Diamagnetism and the Landau bound combined

(a) A particle in the plane has H = Π² + V, where Π = p − A and ħ = 2m = 1. The field curl A is B = 3r/2, and V = r⁴/2 − r². Enclose its lowest energy E₀ over all angular momenta.
(b) As in (a), with B = 9r/2.
(c) As in (a), with B = 6r.

Bounds are rounded outwards (lower ones down, upper ones up). Gaps and percentages come from the rounded numbers as printed.

(a) As [Π₁, Π₂] = iB, Π² − B is a square. By the diamagnetic inequality also Π² ≥ div W − W² for any radial field W, with div W = W′ + W/r. Mixing them in shares θ and 1 − θ gives H ≥ U = V + θB + (1 − θ)(div W − W²).

θ = 1 has U = r⁴/2 − r² + 3r/2, and
  U = r(r − 1)²(r/2 + 1) + r²/2 + r/2 ≥ 0
so E₀ ≥ 0.

θ = 0 with W = 5r²/8 + 1/8 has
  U = r⁴/2 − r² + (−25r⁴/64 − 5r²/32 + 15r/8 − 1/64 + 1/(8r)) = 7r⁴/64 − 37r²/32 + 15r/8 − 1/64 + 1/(8r)
  r(U − 13/16) = 7r⁵/64 − 37r³/32 + 15r²/8 − 53r/64 + 1/8 = (r − 5/3)²[(r − 1/3)²(7r/64 + 81/200) + 13r²/400 + 47r/3600] + 7r²/5400 + r/540 ≥ 0
so E₀ ≥ 13/16 > 0.81.

θ = 1/2 with W = 3r²/4 + 3/8 has
  U = r⁴/2 − r² + (1/2)(3r/2) + (1/2)(−9r⁴/16 − 9r²/16 + 9r/4 − 9/64 + 3/(8r)) = 7r⁴/32 − 41r²/32 + 15r/8 − 9/128 + 3/(16r)
  r(U − 37/40) = 7r⁵/32 − 41r³/32 + 15r²/8 − 637r/640 + 3/16 = (r − 1)²[(r − 1/2)²(7r/32 + 165/256) + (3/256)(r − 3/2)²] + 3r/640 ≥ 0
so E₀ ≥ 37/40 > 0.92.

Upper bound. Take A azimuthal, of size r²/2. Radial states see the potential 3r⁴/4 − r². Take ψ = (1 + r²)φ with φ = e^(−r²), so that ψ′/φ = −2r³. Averaging over the normalized φ², ⟨rⁿ⁺²⟩/⟨rⁿ⟩ = (n + 2)/4, so ⟨r²⟩ = 1/2, ⟨r⁴⟩ = 1/2, ⟨r⁶⟩ = 3/4 and ⟨r⁸⟩ = 3/2. Then
  norm = ⟨r⁴ + 2r² + 1⟩ = 1/2 + 1 + 1 = 5/2
  kinetic = ⟨4r⁶⟩ = 3
  potential = ⟨3r⁸/4 + r⁶/2 − 5r⁴/4 − r²⟩ = 9/8 + 3/8 − 5/8 − 1/2 = 3/8
and E₀ ≤ (3 + 3/8)/(5/2) = 27/20 = 1.35.

So 0.92 ≤ E₀ ≤ 1.35, a gap of 28% of ⟨Π²⟩ (1.53). Numerically (uncertified) E₀ ≈ 1.337. On the same scale the lower bounds 0.00, 0.81 and 0.92 miss it by 87%, 34% and 27%, and the upper by 0.85%.

(b) θ = 1 has U = r⁴/2 − r² + 9r/2, and
  U = r(r − 2)²(r/2 + 1) + r³ + r² + r/2 ≥ 0
so E₀ ≥ 0.

θ = 0 with W = r²/2 + 1/4 has
  U = r⁴/2 − r² + (−r⁴/4 − r²/4 + 3r/2 − 1/16 + 1/(4r)) = r⁴/4 − 5r²/4 + 3r/2 − 1/16 + 1/(4r)
  r(U − 7/12) = r⁵/4 − 5r³/4 + 3r²/2 − 31r/48 + 1/4 = (961/2304)(r − 24/31)² + (1/4)r³(r − 4/3)² + (2/3)r²(r − 61/48)² + 43r²/6912 ≥ 0
so E₀ ≥ 7/12 > 0.58.

θ = 2/3 with W = 7r/4 + 1/2 has
  U = r⁴/2 − r² + (2/3)(9r/2) + (1/3)(−49r²/16 − 7r/4 + 13/4 + 1/(2r)) = r⁴/2 − 97r²/48 + 29r/12 + 13/12 + 1/(6r)
  r(U − 25/12) = r⁵/2 − 97r³/48 + 29r²/12 − r + 1/6 = (r − 1)²[(625/752)(r − 47/150)² + r³/2 + 127r²/752] + (169/576)(r − 7/13)² ≥ 0
so E₀ ≥ 25/12 > 2.08.

Upper bound. Take A azimuthal, of size 3r²/2. Radial states see the potential 11r⁴/4 − r². The state ψ = e^(−ar²/2) has ⟨rⁿ⁺²⟩/⟨rⁿ⟩ = (n + 2)/(2a), and kinetic energy a. So ⟨H⟩ = a + 11/(2a²) − 1/a, which has a minimum near a = 2.07, and a = 2 gives E₀ ≤ 2 + 11/8 − 1/2 = 23/8 < 2.88.

So 2.08 ≤ E₀ ≤ 2.88, a gap of 26% of ⟨Π²⟩ (3.07). Numerically (uncertified) E₀ ≈ 2.801. On the same scale the lower bounds 0.00, 0.58 and 2.08 miss it by 91%, 72% and 23%, and the upper by 2.6%.

(c) θ = 1 has U = r⁴/2 − r² + 6r, and
  U = r(r − 2)²(r/2 + 1) + r³ + r² + 2r ≥ 0
so E₀ ≥ 0.

θ = 0 with W = r²/2 + 1/4 has
  U = r⁴/2 − r² + (−r⁴/4 − r²/4 + 3r/2 − 1/16 + 1/(4r)) = r⁴/4 − 5r²/4 + 3r/2 − 1/16 + 1/(4r)
  r(U − 7/16) = r⁵/4 − 5r³/4 + 3r²/2 − r/2 + 1/4 = (1/4)(r − 1)² + r²(r − 3/2)²(r/4 + 17/32) + (7/32)r²(r − 1/2)² ≥ 0
so E₀ ≥ 7/16 > 0.43.

θ = 2/3 with W = 2r + 2/3 has
  U = r⁴/2 − r² + (2/3)·6r + (1/3)(−4r² − 8r/3 + 32/9 + 2/(3r)) = r⁴/2 − 7r²/3 + 28r/9 + 32/27 + 2/(9r)
  r(U − 31/12) = r⁵/2 − 7r³/3 + 28r²/9 − 151r/108 + 2/9 = (r − 1/3)²[(r − 1)²(r/2 + 4/3) + 61/272] + (529/7344)(r − 19/23)² ≥ 0
so E₀ ≥ 31/12 > 2.58.

Upper bound. Take A azimuthal, of size 2r². Radial states see the potential 9r⁴/2 − r². The state ψ = e^(−ar²/2) has ⟨rⁿ⁺²⟩/⟨rⁿ⟩ = (n + 2)/(2a), and kinetic energy a. So ⟨H⟩ = a + 9/a² − 1/a, which has a minimum near a = 2.49, and a = 5/2 gives E₀ ≤ 5/2 + 36/25 − 2/5 = 177/50 = 3.54.

So 2.58 ≤ E₀ ≤ 3.54, a gap of 26% of ⟨Π²⟩ (3.72). Numerically (uncertified) E₀ ≈ 3.465. On the same scale the lower bounds 0.00, 0.43 and 2.58 miss it by 93%, 82% and 24%, and the upper by 2.0%.